A lower bound on the ¹P° energy of Ga²⁵⁺, starting from three moments of the distance between electrons

In Ga²⁵⁺, N = 6 electrons move around a fixed nucleus of charge Z = 31. In atomic units their nonrelativistic Hamiltonian is H = Σ h_i + Σ 1/r_ij, with h = −½∇² − Z/r and the second sum over the 15 pairs. We bound E, the lowest energy with total spin S = 0, orbital angular momentum L = 1 and odd parity, in the continuum and not just in a basis set. H conserves those and the z components of S and L, so we fix them all. States and levels of H always mean those of this sector. Working is shown rounded, but the final bounds have been verified in interval arithmetic from the exact integrals. Bounds on E are rounded outwards, and the windows between them come from the printed numbers. Some other working uses unrounded values, so its last digits may not match, and a number printed as zero may only be small.

Shells and pairs
The levels of h are −Z²/2n², which is −480.5 for the K shell (1s) and −120.125 for the L shell (2s and 2p). Call everything orthogonal to them external, or X. There h ≥ −Z²/18 = −53.4. The lowest occupation of the shells is K²L⁴, with a one-electron energy of −(3/2)Z² = −1441.5. Its only ¹P° term comes from the configuration 1s² 2s 2p³.

The mean of any function of r₁₂ in a pair state is a combination of the direct and exchange radial integrals F^k and G^k of its k-th Legendre component. For Z = 1 these are:
integral | r₁₂ | 1/r₁₂ | 1/r₁₂²
F⁰(1s,1s) | 35/16 | 5/8 | 2/3
F⁰(1s,2s) | 1007/162 | 17/81 | 0.09007
G⁰(1s,2s) | −896/19683 | 16/729 | 512/10935
F⁰(1s,2p) | 2549/486 | 59/243 | 0.08833
G¹(1s,2p) | −896/2187 | 112/2187 | 256/3645
F⁰(2s,2s) | 2167/256 | 77/512 | 4/105
F⁰(2s,2p) | 2001/256 | 83/512 | 17/420
G¹(2s,2p) | −837/256 | 45/512 | 3/56
F⁰(2p,2p) | 1815/256 | 93/512 | 11/210
F²(2p,2p) | −165/256 | 45/512 | 2/21

They scale as 1/Z, Z and Z². Here are the pair states at Z = 31, with the mean number of pairs that the ¹P° term has in each.
pair | number | integrals | ⟨r₁₂⟩ | ⟨1/r₁₂⟩ | ⟨1/r₁₂²⟩
1s² ¹S | 1 | F⁰ | 0.07056 | 19.38 | 640.7
1s2s ¹S | 1/2 | F⁰ + G⁰ | 0.1990 | 7.187 | 131.6
1s2s ³S | 3/2 | F⁰ − G⁰ | 0.2020 | 5.826 | 41.56
1s2p ¹P° | 3/2 | F⁰ + (1/3)G¹ | 0.1648 | 8.056 | 107.4
1s2p ³P° | 9/2 | F⁰ − (1/3)G¹ | 0.1736 | 6.998 | 62.39
2s² ¹S | 0 | F⁰ | 0.2731 | 4.662 | 36.61
2s2p ¹P° | 3/2 | F⁰ + (1/3)G¹ | 0.2170 | 5.934 | 56.06
2s2p ³P° | 3/2 | F⁰ − (1/3)G¹ | 0.2873 | 4.117 | 21.74
2p² ¹S | 2/3 | F⁰ + (2/5)F² | 0.2204 | 6.721 | 86.95
2p² ³P | 3/2 | F⁰ − (1/5)F² | 0.2329 | 5.086 | 32.03
2p² ¹D | 5/6 | F⁰ + (1/25)F² | 0.2279 | 5.740 | 54.00
The pairs 2s² ¹S and 2p² ¹S have the same symmetry. The element between them, −G¹(2s,2p)/√3, is 0.06089 for r₁₂ and −1.573 for 1/r₁₂.

The upper bound
Summed over the pairs, the repulsion is 19.38 + (1/2)·7.187 + (3/2)·5.826 + (3/2)·8.056 + (9/2)·6.998 + (3/2)·5.934 + (3/2)·4.117 + (2/3)·6.721 + (3/2)·5.086 + (5/6)·5.740 = 107.2, so the hydrogenic state has the energy −1334.3. With Z − q in place of Z in its orbitals, it has −(3/2)(Z² − q²) + 3.460(Z − q). That is least at q = 1.15, and gives E ≤ −1336.2. Hydrogenic orbitals with the separate charges 30.6 for 1s, 29.3 for 2s and 28.4 for 2p, made orthogonal in order of n, give E ≤ −1337.6.

A first lower bound
Bazley's inequality says that 1/r₁₂ ≥ Π(Π r₁₂ Π)⁻¹Π for any projector Π on pair states. For each pair we may choose Π according to where the other electrons are, since that commutes with everything that acts on the pair. Take Π to project on the KK, KL or LL pair states, whichever makes the number of K electrons 2. The resulting Hamiltonian conserves the occupation of the shells. With two K electrons, each pair within the K and L shells keeps a repulsion of 1/⟨r₁₂⟩. The exception is 2s² ¹S with 2p² ¹S, whose 2 × 2 matrix has to be inverted. That gives them 3.903 and 4.835, with −1.078 between them. All other pairs keep nothing.

In K²L⁴ the repulsion kept is 14.17 + (1/2)·5.024 + (3/2)·4.951 + (3/2)·6.069 + (9/2)·5.761 + (3/2)·4.609 + (3/2)·3.481 + (2/3)·4.835 + (3/2)·4.294 + (5/6)·4.388 = 84.6, which gives an energy of −1356.9. In K²L³X, the K and L electrons must have spin 1/2. Of such terms, 1s² 2s² 2p with 1s² 2p³ ²P° keeps the least repulsion, 14.17 + 5.024 + 3·4.951 + (1/2)·6.069 + (3/2)·5.761 + 3.903 + (1/2)·4.609 + (3/2)·3.481 = 57.2 in 1s² 2s² 2p, likewise 62.5 in 1s² 2p³, and −0.9 between them. The lower eigenvalue of that matrix is 57.0. In the same way, each other occupation that occurs in the sector has a floor under its energy.
occupation | one-electron energy ≥ | lowest term | repulsion kept | floor
K²L³X | −1374.8 | 1s² 2s² 2p with 1s² 2p³ ²P° | 57.0 | −1317.8
K²L²X² | −1308.0 | 1s² 2s² with 1s² 2p² ¹S | 37.7 | −1270.3
KL⁵ | −1081.1 | – | 0 | −1081.1
KL⁴X | −1014.4 | – | 0 | −1014.4
KL³X² | −947.7 | – | 0 | −947.7
L⁶ | −720.8 | – | 0 | −720.8
L⁵X | −654.0 | – | 0 | −654.0
L⁴X² | −587.3 | – | 0 | −587.3
Of the remaining occupations that symmetry doesn't rule out, K²LX³ has the lowest floor, −1217.2.
Every floor is higher, so E ≥ −1357.0.

Spending the spare energy
The other occupations have energy to spare, and we can trade it for more repulsion in the lowest one. Write V = 1/r₁₂, W = Π(Π r₁₂ Π)⁻¹Π and Q = 1 − Π. Bazley's inequality loses Δ = ΠVΠ − W. For any operator Y, expanding (1 − r₁₂Y)†V(1 − r₁₂Y) ≥ 0 gives V ≥ Y + Y† − Y†r₁₂Y. With Y = (1 − τ)W + τVΠ, that is V ≥ ΠVΠ − (1 − τ)²Δ + τ(QVΠ + ΠVQ). The last term takes the pair out of Π, and we remove it by completing a square with any κ > 0:
V ≥ ΠVΠ − (1 − τ)²Δ − τ²σ²/κ − κQ, where σ² = ΠV²Π − (ΠVΠ)².
The best τ is Δκ/(Δκ + σ²), which recovers τΔ. In return, a pair that is outside Π now attracts with strength κ. We use this only where the other electrons' shells are those of K²L⁴ less a pair in Π, with its own κ and τ for KK, KL and LL pairs, and keep Bazley's inequality elsewhere.

For example, 1s2p ³P° has Δ = 6.998 − 1/0.1736 = 1.24 and σ² = 62.39 − 6.998² = 13.4. For small κ a class of pairs recovers about κΔ²/σ². Q can be divided as well. Let a pair with both electrons external pay κ′ in place of κ. If σ′² is the share of σ² that comes from such states, then σ²/κ becomes (σ² − σ′²)/κ + σ′²/κ′. Finding σ′² takes further exact integrals, beyond the three moments. Summed over the pairs:
pairs | Δ | σ² | σ′² | Δ²/σ²
KK | 5.20 | 265 | 184 | 0.10
KL | 10.9 | 175 | 65.1 | 0.68
LL | 6.51 | 91.5 | 57.3 | 0.46

Each other occupation pays for every pair whose removal leaves the same shells as removing a pair from K²L⁴. Its spare energy, the height of its floor above −1356.9, has to cover both that payment and the gain in the bound.
occupation | spare energy | payment
K²L³X | 39.2 | 2κ_KL + 3κ_LL
K²L²X² | 86.6 | κ′_LL
KL⁵ | 275.8 | 5κ_KK + 10κ_KL
KL⁴X | 342.5 | κ_KK + 4κ_KL
KL³X² | 409.3 | κ′_KL
L⁶ | 636.2 | 15κ_KK
L⁵X | 702.9 | 5κ_KK
L⁴X² | 769.6 | κ′_KK

The occupation with the least to spare for each payment is K²L³X. A unit of its spare energy buys at first 0.68/2 = 0.34 from KL pairs or 0.46/3 = 0.15 from LL pairs, if κ′ = κ. It pays nothing for KK pairs, so only the other occupations limit κ_KK. We optimize the prices in several forms, to two digits, and note which occupation has the least left over.
form | κ_KK | κ_KL | κ_LL | κ′_KK | κ′_KL | κ′_LL | least left over | gain
all equal | 6.6 | 6.6 | 6.6 | 6.6 | 6.6 | 6.6 | K²L³X | 5.9
only KK pairs | 42 | 0 | 0 | 42 | 0 | 0 | L⁶ | 2.4
only KK and KL pairs | 21 | 16 | 0 | 21 | 16 | 0 | K²L³X | 7.0
only KK and LL pairs | 42 | 0 | 11 | 42 | 0 | 11 | K²L³X | 5.2
κ′ = κ in each class | 34 | 9.8 | 3.9 | 34 | 9.8 | 3.9 | KL⁵ | 7.6
all free | 35 | 8.5 | 3.7 | 750 | 390 | 75 | K²L³X | 11.0

The proof
KK pairs: σ²/κ is 81.2/35 + 184/750 = 2.56, so take τ = 0.67 ≈ 5.20/(5.20 + 2.56). The loss is 0.33²·5.20 + 0.67²·2.56 = 1.72.
KL pairs: σ²/κ is 110/8.5 + 65.1/390 = 13.2, so take τ = 0.45 ≈ 10.9/(10.9 + 13.2). The loss is 0.55²·10.9 + 0.45²·13.2 = 5.97.
LL pairs: σ²/κ is 34.2/3.7 + 57.3/75 = 10.0, so take τ = 0.39 ≈ 6.51/(6.51 + 10.0). The loss is 0.61²·6.51 + 0.39²·10.0 = 3.94.
So K²L⁴ keeps a repulsion of 107.2 − 11.6 = 95.6, for an energy of −1345.9. After paying, the lowest other floors are −1317.8 − 2·8.5 − 3·3.7 = −1345.9 for K²L³X, −1270.3 − 75 = −1345.3 for K²L²X² and −1081.1 − 5·35 − 10·8.5 = −1341.1 for KL⁵.

Result
−1345.9 ≤ E ≤ −1337.6. The window of 8.3 is 7.7% of the hydrogenic state's repulsion, where Bazley's inequality alone left 19.4.